Closed-walk bounds for the Γ-matrix Kitaev model on the pendant-spin Cairo pentagonal lattice, K = (1, 1, 1, 1)

Spins 3/2, each with five anticommuting Hermitian matrices Γ that square to 1, sit on the infinite Cairo pentagonal lattice with one extra site hanging from every site. Its 2D cell has twelve sites (A1, A2, B1 to B4, C1, C2, D1 to D4), and B3(1,0) is B3 shifted by (1,0) cells. Each cell's 16 bonds form four symmetry classes:
class 1, K₁ = 1: A1–B1, A1–B2, A1–B3(1,0), A1–B4, A2–B1(0,1), A2–B2(−1,1), A2–B3, A2–B4 (making a connected net)
class 2, K₂ = 1: B1–B3, B2–B4(0,−1) (making dimers)
class 3, K₃ = 1: A1–C1, A2–C2 (to the pendant sites, making dimers)
class 4, K₄ = 1: B1–D3, B2–D4, B3–D1, B4–D2 (to the pendant sites, making dimers)
A site uses a different Γ for each of its bonds in H = Σ K ΓᵢΓⱼ. Bound the ground-state energy per site, e, without assuming a flux sector.

Bounds are rounded outwards (lower ones down, upper ones up). Gaps come from the printed bounds.

Kitaev's mapping turns H into free Majorana fermions with conserved bond signs uᵢⱼ = −uⱼᵢ = ±1. For the best signs, e = −⟨|ε|⟩/2, averaged over the eigenvalues ε of Mᵢⱼ = iKuᵢⱼ. Row sums show |ε| ≤ 5. The moments μₙ = ⟨εⁿ⟩ count closed walks, and odd loops cancel against their reverses. Let w₁, w₂, w₃ be the mean product of iu around these loops, from −1 (π flux) to 1:
w₁: A1–B2–B4(0,−1)–A2(0,−1)–B1–B3–A2–B4, eight octagons a cell
w₂: A1–B4–A2–B1(0,1)–A1(0,1)–B2(0,1)–A2(1,0)–B3(1,0), two octagons a cell
w₃: A1–B1–B3–A2–B1(0,1)–A1(0,1)–B3(1,1)–B1(1,1)–A2(1,0)–B3(1,0), two decagons a cell
With ΣK² = 5 at A1, 4 at B1, 1 at C1 and 1 at D1,
  μ₂ = 8/3
  μ₄ = 52/3
  μ₆ = 419/3
  μ₈ = 1228 + (32/3)w₁ + (8/3)w₂
  μ₁₀ = 34018/3 + (1040/3)w₁ + 90w₂ + (10/3)w₃
  μ₁₂ = 324271/3 + 7056w₁ + 1888w₂ + 136w₃ + 60v
where −1 ≤ v ≤ 1 averages the 30 further loops a cell that 12 steps can trace.

Cauchy–Schwarz gives e ≥ −√μ₂/2 ≥ −0.8165. An even polynomial that touches t = |ε| from above at 1 and 3 uses more:
  171 + 235t² − 23t⁴ + t⁶ − 384t = (t − 1)²(t − 3)²(19 + 8t + t²) ≥ 0.
Averaging gives 384⟨|ε|⟩ ≤ 1616/3 for any flux. So e ≥ −101/144 > −0.7014.

For a trial sector, take u = 1 along each bond as listed, but −1 on A2–B2(−1,1), repeated in every cell. Then w₁ = −1, w₂ = −1 and w₃ = 1, and this sector has μ₄ = 52/3 and μ₆ = 419/3. Hölder's inequality gives e ≤ −√(μ₂³/μ₄)/2 ≤ −0.5229, and polynomials under |ε| of degree 8, 12, 16 and 60 give −0.6014, −0.6285, −0.6410 and −0.6644. An uncertified band sum is −0.6645.

Any even polynomial above |ε| on [0, 5] bounds e from below once every loop is given its worst flux. A linear program picks one of each degree, and Sturm's theorem checks it. The last two columns describe the uncertified optimum, and like the gap they use the loop relations.
degree | loop types | e ≥ | with loop relations | relative gap to −0.6644 | touches at t | w₁, w₂, w₃
2 | 0 | −0.8165 | −0.8165 | 23% | 1.6 | –
4 | 0 | −0.7785 | −0.7785 | 17% | 1.5, 5.0 | –
6 | 0 | −0.6999 | −0.6999 | 5.3% | 0.9, 2.9 | –
8 | 2 | −0.6959 | −0.6959 | 4.7% | 0.9, 2.8, 5.0 | −1, −1
10 | 3 | −0.6783 | −0.6783 | 2.1% | 0.7, 2.2, 3.1 | 0, 1, 1
12 | 8 | −0.6771 | −0.6769 | 1.9% | 0.7, 2.2, 3.1, 5.0 | 0.33, 0.33, 1
14 | 24 | −0.6721 | −0.6715 | 1.1% | 0.6, 1.8, 2.7, 3.3 | 1, −1, 1
16 | 72 | −0.6715 | −0.6709 | 0.98% | 0.6, 1.7, 2.6, 3.3, 5.0 | 1, −1, 1
18 | 233 | −0.6689 | −0.6680 | 0.54% | 0.5, 1.5, 2.4, 2.9, 3.3 | 0.05, 0.05, 0.05
Two loops of type 1 merge into one of type 3, whose sign is their product. That relation requires 2w₁ − w₃ ≤ 1. Without the relations, the optimum at degree 14 has w₁ = 1 and w₃ = −1, which makes the left side 3.

The best lower bound is the table's entry for degree 18 with loop relations, from a separate polynomial that isn't printed. So −0.6680 ≤ e ≤ −0.6644. The 0.0036 between the bounds is too wide for this energy argument to fix the sign of w₁, w₂ or w₃.